Completing the square for a quartic single well

(a) A particle on the line has H = −d²/dx² + V with V = x⁴/2 − x³/2 (ħ²/2m = 1). E₀ is its lowest energy. Bound E₀ from below by factorizing H, and from above by a trial state.
(b) As in (a), with V = 2x⁴ − x³/2.
(c) As in (a), with V = 4x⁴ − x³/2.

Bounds are rounded outwards (lower ones down, upper ones up). Gaps, and the percentages by which bounds miss, come from the rounded numbers as printed.

(a) For real W(x), integrating ‖ψ′ + Wψ‖² by parts gives H = A†A + U, with A = d/dx + W and U = V + W′ − W². As A†A ≥ 0, E₀ ≥ inf U, and a number lies under U if the difference can be written with no negative term.

With W = ax, U = x⁴/2 − x³/2 − a²x² + a, and inf U is largest near a = 0.500. For W = x/2,
  W′ = 1/2 and W² = x²/4
  U = x⁴/2 − x³/2 − x²/4 + 1/2
  U − 1/4 = x⁴/2 − x³/2 − x²/4 + 1/4 = (x − 1)²[(1/4)(x + 1)² + x²/4] ≥ 0
so E₀ ≥ 1/4 = 0.25.

With W = bx + a, U = x⁴/2 − x³/2 − b²x² − 2abx + b − a², and inf U is largest near a = −0.223 and b = 0.717. For W = 3x/4 − 1/4,
  W′ = 3/4 and W² = 9x²/16 − 3x/8 + 1/16
  U = x⁴/2 − x³/2 − 9x²/16 + 3x/8 + 11/16
  U − 2/5 = x⁴/2 − x³/2 − 9x²/16 + 3x/8 + 23/80 = (1/2)(x² − x/2 − 3/4)² + x²/16 + 1/160 ≥ 0
so E₀ ≥ 2/5 = 0.4.

Upper bound. The mean energy of any trial state is at least E₀. Take ψ = φ = e^(−(x − 1/4)²/2), so that ψ′/φ = 1/4 − x. Averaging over the normalized φ², x is Gaussian with mean 1/4 and variance 1/2, so ⟨x⟩ = 1/4, ⟨x²⟩ = 9/16, ⟨x³⟩ = 25/64 and ⟨x⁴⟩ = 241/256. Then
  kinetic = ⟨x² − x/2 + 1/16⟩ = 9/16 − 1/8 + 1/16 = 1/2
  potential = ⟨x⁴/2 − x³/2⟩ = 241/512 − 25/128 = 141/512
and E₀ ≤ 1/2 + 141/512 = 397/512 < 0.776.

So 0.400 ≤ E₀ ≤ 0.776, a gap of 47% of the zero-point energy (0.800). Numerically (uncertified) E₀ ≈ 0.7468. On the same scale the lower bounds 0.250 and 0.400 miss it by 62% and 43%, and the upper by 3.7%. In the numerical state, and for the last W, ⟨A†A⟩ makes up 16% of E₀ − 2/5 and ⟨U − 2/5⟩ the other 84%.

(b) With W = ax, U = 2x⁴ − x³/2 − a²x² + a, and inf U is largest near a = 1.13. For W = x,
  W′ = 1 and W² = x²
  U = 2x⁴ − x³/2 − x² + 1
  U − 3/4 = 2x⁴ − x³/2 − x² + 1/4 = 2(x² − x/8 − 1/3)² + (1/4)(x − 1/3)² + 5x²/96 ≥ 0
so E₀ ≥ 3/4 = 0.75.

Upper bound. Take ψ = φ = e^(−9x²/10), so that ψ′/φ = −9x/5. Averaging over the normalized φ², x is Gaussian with mean 0 and variance 5/18, so ⟨x²⟩ = 5/18, ⟨x³⟩ = 0 and ⟨x⁴⟩ = 25/108. Then
  kinetic = ⟨81x²/25⟩ = 9/10
  potential = ⟨2x⁴ − x³/2⟩ = 25/54
and E₀ ≤ 9/10 + 25/54 = 184/135 < 1.363.

So 0.750 ≤ E₀ ≤ 1.363, a gap of 46% of the zero-point energy (1.32). Numerically (uncertified) E₀ ≈ 1.3224. On the same scale the lower bound misses it by 43%, and the upper by 3.1%. In the numerical state, ⟨A†A⟩ makes up 31% of E₀ − 3/4 and ⟨U − 3/4⟩ the other 69%.

(c) With W = ax, U = 4x⁴ − x³/2 − a²x² + a, and inf U is largest near a = 1.50. For W = 3x/2,
  W′ = 3/2 and W² = 9x²/4
  U = 4x⁴ − x³/2 − 9x²/4 + 3/2
  U − 27/25 = 4x⁴ − x³/2 − 9x²/4 + 21/50 = 4(x² − x/16 − 3/10)² + (3/32)(x − 4/5)² + 13x²/320 ≥ 0
so E₀ ≥ 27/25 = 1.08.

Upper bound. Take ψ = φ = e^(−7x²/6), so that ψ′/φ = −7x/3. Averaging over the normalized φ², x is Gaussian with mean 0 and variance 3/14, so ⟨x²⟩ = 3/14, ⟨x³⟩ = 0 and ⟨x⁴⟩ = 27/196. Then
  kinetic = ⟨49x²/9⟩ = 7/6
  potential = ⟨4x⁴ − x³/2⟩ = 27/49
and E₀ ≤ 7/6 + 27/49 = 505/294 < 1.72.

So 1.08 ≤ E₀ ≤ 1.72, a gap of 38% of the zero-point energy (1.68). Numerically (uncertified) E₀ ≈ 1.678. On the same scale the lower bound misses it by 36%, and the upper by 2.5%. In the numerical state, ⟨A†A⟩ makes up 23% of E₀ − 27/25 and ⟨U − 27/25⟩ the other 77%.